Two-photon Rabi model with a Stark term and a Kerr term: bounds on ⟨a†a⟩

A doublet (σz = ±1, σ₊ = σ₋† = |↑⟩⟨↓|) couples to an untruncated oscillator a. In units of a's quantum,
H = a†a + 1.5σz − 0.1σz a†a + 0.2a†²a² + 0.3(a² + a†²)(σ₊ + σ₋).
Enclose ⟨a†a⟩ in the lowest of the states that H connects to |0,↓⟩ (no quanta).

Bounds are rounded outwards (lower ones down, upper ones up), and pivots are rounded down. Widths come from the printed numbers.

a²σ₊ annihilates |0,↓⟩, and a†²σ₊ and a†²σ₋ alternately generate |0,↓⟩, |2,↑⟩, |4,↓⟩, |6,↑⟩, |8,↓⟩, …. In this chain d(n) = ⟨n|H|n⟩ and β(n) = ⟨n−1|H|n⟩², counting sites from 0.
|4j,↓⟩: d(2j) = 4j − 1.5 + 0.1(4j) + 0.2(4j)(4j−1) = 3.2j² + 3.6j − 1.5, β(2j) = 0.09(4j)(4j−1).
|4j+2,↑⟩: d(2j+1) = (4j+2) + 1.5 − 0.1(4j+2) + 0.2(4j+2)(4j+1) = 3.2j² + 6j + 3.7, β(2j+1) = 0.09(4j+2)(4j+1).
Thus d = −1.5, 3.7, 5.3, 12.9, 18.5, 28.5, 38.1, 50.5, … and β = 0, 0.18, 1.08, 2.7, 5.04, 8.1, 11.88, 16.38, ….

The lowest state is a trial state for H + εa†a, whose lowest level therefore obeys E(ε) ≤ E(0) + ε⟨a†a⟩. So E(0) is needed from above, and E(±ε) from below. The state ψ = (100, −8, 1) has Σψ² = 10065 and Σdψ² = −15000 + 236.8 + 5.3 = −14757.9, and the links subtract 2(800√0.18 + 8√1.08) ≥ 695.4, so ⟨H⟩ ≤ (−14757.9 − 695.4)/10065 ≤ −1.5353. Its own value of a†a, (128 + 4)/10065 ≈ 0.0131, is no bound.

For ε = 0.05, d(2j) = 3.2j² + 3.8j − 1.5 and d(2j+1) = 3.2j² + 6.2j + 3.8. For any weight q > 0, a link can lower the energy by at most qψ(n)² + (β/q)ψ(n−1)², by a completed square. So H ≥ diag R, with R(n) = d(n) − q(n) − β(n+1)/q(n+1) and q(0) = 0. The weights q(2j) = 1.6(4j) and q(2j+1) = 1.6(4j+2) give
R(2j) = 3.2j² + 3.8j − 1.5 − 1.6(4j) − 0.05625(4j+1) = 3.2j² − 2.825j − 1.55625,
R(2j+1) = 3.2j² + 6.2j + 3.8 − 1.6(4j+2) − 0.05625(4j+3) = 3.2j² − 0.425j + 0.43125.
Beyond site 3, R(n) ≥ R(4) = 5.59375 ≥ x = −1.5349, so there the pivots of H − x, eliminated inwards by p(n) = d(n) − x − β(n+1)/p(n+1), are at least q(n). From q(4) = 12.8, rounding down:
p(3): 14.7349 − 5.04/12.8 → 14.3411
p(2): 7.0349 − 2.7/14.3411 → 6.8466
p(1): 5.3349 − 1.08/6.8466 → 5.1771
p(0): 0.0349 − 0.18/5.1771 → 0.0001
All are positive, so E(0.05) ≥ −1.5349.

For ε = −0.05, d(2j) = 3.2j² + 3.4j − 1.5 and d(2j+1) = 3.2j² + 5.8j + 3.6. The same q gives R(2j) = 3.2j² − 3.225j − 1.55625 and R(2j+1) = 3.2j² − 0.825j + 0.23125. Beyond site 3, R(n) ≥ R(4) = 4.79375 ≥ x = −1.5364, and from q(4) = 12.8:
p(3): 14.1364 − 5.04/12.8 → 13.7426
p(2): 6.6364 − 2.7/13.7426 → 6.4399
p(1): 5.1364 − 1.08/6.4399 → 4.9686
p(0): 0.0364 − 0.18/4.9686 → 0.0001
So E(−0.05) ≥ −1.5364.

Hence ⟨a†a⟩ ≥ (−1.5349 + 1.5353)/0.05 = 0.008 and ⟨a†a⟩ ≤ (−1.5353 + 1.5364)/0.05 = 0.022. With more digits in the energies, and ⟨a†a⟩ ≈ 0.0146 as the scale:
last site kept | ε | lower | upper | width/⟨a†a⟩
1 | ±0.1 | 0.00 | 2.47 | 169
1 | ±0.01 | −0.10 | 0.13 | 16
1 | ±0.001 | −1.13 | 1.16 | 157
3 | ±0.1 | 0.0139 | 0.0153 | 0.096
3 | ±0.01 | 0.01443 | 0.01474 | 0.021
3 | ±0.001 | 0.0136 | 0.0155 | 0.13
5 | ±0.1 | 0.0139 | 0.0153 | 0.096
5 | ±0.01 | 0.01451 | 0.01465 | 0.0096
5 | ±0.001 | 0.014576 | 0.014590 | 9.6e-4

The curvature −E″(0) ≈ 0.013 adds about 0.013|ε| to the width at small ε, while errors in the energies are divided by |ε|. From the row with last site 5 and ε = ±0.001, 0.014576 ≤ ⟨a†a⟩ ≤ 0.014590.